Exactly solvable pieces for the spin-1/2 Heisenberg model on the kisrhombille lattice, J = (1, 1, 1)

Spins 1/2 sit on the infinite kisrhombille lattice (the dual of the tiling 4.6.12). Its 2D cell has six sites (A, B1, B2, C1 to C3), and B1(−1,0) is B1 shifted by (−1,0) cells. Each cell's 18 bonds form three symmetry classes:
class 1, J₁ = 1: A–B1, A–B1(−1,0), A–B1(−1,1), A–B2, A–B2(0,1), A–B2(−1,1) (making a connected net)
class 2, J₂ = 1: B1–C1, B1–C2, B1–C3(1,0), B2–C1, B2–C2(0,−1), B2–C3 (making a connected net)
class 3, J₃ = 1: A–C1, A–C1(−1,1), A–C2, A–C2(−1,0), A–C3, A–C3(0,1) (making a connected net)
H = Σ J Sᵢ·Sⱼ counts each bond once, with ħ = 1. Bound the ground-state energy per site, e.

Decimal bounds are rounded outwards (lower ones down, upper ones up). Gaps and percentages come from the printed numbers.

Let cₖ be the mean of ⟨S·S⟩ over class k. The classes have 1, 1 and 1 bonds per site, so e = c₁ + c₂ + c₃. An operator inequality on a small piece, averaged over its symmetry copies, constrains c₁, c₂ and c₃ in any state. Minimizing e under such constraints gives a lower bound. A piece's sites are numbered as listed, and a sum of spins shares its letter with its quantum number.

Single bonds allow −3/4 ≤ c₁, c₂, c₃ ≤ 1/4, so e ≥ −9/4, with the optimum c = (−3/4, −3/4, −3/4).

Stars.
(a) On the six-arm star {A, C1, C2, C3, C2(−1,0), C3(0,1), C1(−1,1)}, K = S₂+…+S₇ and T = S₁+K give S₁·K = (1/2)T(T+1) − (1/2)K(K+1) − 3/8, with minimum −2 at (K, T) = (3, 5/2) (next −3/2 at (2, 3/2), then −1 at (1, 1/2)). Its six bonds of class 3 give 6c₃ ≥ −2, which the last optimum's −9/2 violates.
(b) The six-arm star {B1, A, C1, C2, A(1,0), C3(1,0), A(1,−1)} has the levels of (a). Its bonds 1–2, 1–5, 1–7 (class 1) and 1–3, 1–4, 1–6 (class 2) give 3c₁ + 3c₂ ≥ −2, which the last optimum's −9/2 violates.
By (a) and (b), e = (1/6)(6c₃) + (1/3)(3c₁ + 3c₂) ≥ −1/3 − 2/3 = −1, now at c = (−1/4, −5/12, −1/3).

Simplices.
(c) On the triangle {A, B2, C1}, T = S₁+S₂+S₃ gives S₁·S₂ + S₁·S₃ + S₂·S₃ = (1/2)T(T+1) − 9/8, with minimum −3/4 at T = 1/2 (next 3/4 at 3/2). Its bonds 1–2 (class 1), 2–3 (class 2) and 1–3 (class 3) give c₁ + c₂ + c₃ ≥ −3/4, which the last optimum's −1 violates.
By (c), e = (c₁ + c₂ + c₃) ≥ −3/4, now at c = (−1/3, −1/6, −1/4).

Complete multipartite pieces.
(d) On the square {A, B1, C1, C2} (opposite corners first), K = S₁+S₂, L = S₃+S₄ and T = K+L give K·L = (1/2)T(T+1) − (1/2)L(L+1) − (1/2)K(K+1), with minimum −2 at (K, L, T) = (1, 1, 0) (next −1 at (1, 1, 1)). Its bonds 2–3, 2–4 (class 2) and 1–3, 1–4 (class 3) give 2c₂ + 2c₃ ≥ −2, which the last optimum's −5/6 satisfies.
They gain nothing, as c = (−1/4, −1/6, −1/3) has the same energy and satisfies the earlier ones and all 7 inequalities kept for these pieces. The others aren't listed here.

Pieces with weighted inner bonds.
(e) On the three-triangle windmill {B1, A, C2, C1, A(1,−1), A(1,0), C3(1,0)}, K = S₂+S₃, L = S₄+S₅, M = S₆+S₇, N = K+L+M and T = S₁+N give 2S₁·N + S₆·S₇ + S₄·S₅ + S₂·S₃ = T(T+1) − N(N+1) + (1/2)M(M+1) + (1/2)L(L+1) + (1/2)K(K+1) − 3, with minimum −13/4 at (K, L, M, N, T) = (0, 0, 1, 1, 1/2), (0, 1, 1, 2, 3/2) and (1, 1, 1, 3, 5/2) (next −9/4), up to swapping like groups of sites. Its bonds 1–2, 1–5, 1–6 (class 1), 1–3, 1–4, 1–7 (class 2) and 2–3, 4–5, 6–7 (class 3), counted with their weights, give 6c₁ + 6c₂ + 3c₃ ≥ −13/4, which the last optimum's −7/2 violates.
By (a) and (e), e = (1/12)(6c₃) + (1/6)(6c₁ + 6c₂ + 3c₃) ≥ −1/6 − 13/24 = −17/24, now at c = (−5/24, −1/6, −1/3).

Trial states give upper bounds.
Point the spins in a plane, with A at 0°, B1 at 120°, B2 at 120°, C1 at 240°, C2 at 240°, C3 at 240° in every cell. Then c₁ = (1/4)cos 120°, c₂ = (1/4)cos 120° and c₃ = (1/4)cos 120°, so e ≤ −3/8 = −0.375.
Put C1, C2 and C3 down and A, B1 and B2 up in every cell. Then 0 of 6, 6 of 6 and 6 of 6 bonds are antiparallel, so c = (1/4, −1/4, −1/4) and e ≤ −1/4 = −0.25.
On each antiparallel bond, with i up and j down, now apply exp(−2iθ SˣᵢSʸⱼ), and write s = sin θ, u = cos θ. These gates commute, and a partner of spin S shortens a site's mean spin by u^(2S). Summing 2S over a site's partners gives m = 6 (A), 3 (B1, B2) and 4 (C1, C2, C3). With g = uᵐ⁻¹, a gated bond's ⟨S·S⟩ is multiplied by gᵢgⱼ + s(gᵢ + gⱼ), and any other's by u^(2S) for each partner that its ends don't share:
  c₁ = (1/4)u⁵
  c₂ = −(1/4)u⁵ − (1/4)su² − (1/4)su³
  c₃ = −(1/4)u⁸ − (1/4)su³ − (1/4)su⁵
At s = 0.34, c ≈ (0.18389, −0.32976, −0.28616) and e ≤ −0.4320.
Or isolate the braced square {A, B1, C1, C2} and the bond {B2, C3}, repeated in every cell. Rotation-averaged ground states make all other bonds vanish. On {A, B1, C1, C2}, K = S₃+S₄ and T = S₁+S₂+K give S₁·S₂ + S₁·K + S₂·K = (1/2)T(T+1) − (1/2)K(K+1) − 3/4, with minimum −7/4 at (K, T) = (1, 0). So e ≤ (−7/4 − 3/4)/6 = −5/12 < −0.4166.

Each row keeps the pieces above it, except in the last column. Gaps run from the exact fractions above to the −0.4320 of the gated state, relative to its magnitude.
pieces added | inequalities kept for these pieces (the strongest for each left side) | e ≥ | gap | e ≥ from these and single bonds
single bonds | 6 | −2.2500 | 421% | −2.2500
stars | 16 | −1.0000 | 131% | −1.0000
simplices | 1 | −0.7500 | 74% | −0.7500
complete multipartite pieces | 7 | −0.7500 | 74% | −1.0000
pieces with weighted inner bonds | 54 | −0.7084 | 64% | −0.7130
The last column also rests on:
  4c₁ + 2c₂ + 2c₃ ≥ −2, from equal weights on the square pyramid {C1, A, A(1,−1), B1, B2}
  2c₁ + 4c₂ + 4c₃ ≥ −5/2, from weights 2 (1–2, 1–3, 1–4, 1–5) and 1 (2–3, 4–5) on the bow tie {C1, A, B2, B1, A(1,−1)}
  3c₁ + 2c₂ + 9c₃ ≥ −4, from weights 3 (1–2, 1–3, 1–4, 1–5) and 1 (3–4, 3–5) on the 5-site piece {A, C3, B1, C1, C2}
  for complete multipartite pieces, e = (1/4)(2c₂ + 2c₃) + (1/4)(4c₁ + 2c₂ + 2c₃) ≥ −1/2 − 1/2 = −1
  for pieces with weighted inner bonds, e = (1/36)(2c₁ + 4c₂ + 4c₃) + (1/18)(3c₁ + 2c₂ + 9c₃) + (7/54)(6c₁ + 6c₂ + 3c₃) ≥ −5/72 − 2/9 − 91/216 = −77/108
Of the inequalities kept in all rows together, 70 aren't printed above, as no bound in the table needs them.

So −0.7084 ≤ e ≤ −0.4320. The gated state leaves slack 0.2830 in (a) and 1.5163 in (e). Multiplied by 1/12 and 1/6, that is 9% and 91% of the gap of 0.2764. With e ≤ −0.4320, single bonds and the lettered inequalities force −0.334 ≤ c₃ ≤ 0.220.

Varying J₃ alone needs no new inequality. The bound is then a broken line:
J₃ | optimal c | e ≥
0 to 1/2 | (−1/4, −5/12, 1/4) | −2/3 + (1/4)J₃
1/2 to 2 | (−1/6, −5/24, −1/3) | −3/8 − (1/3)J₃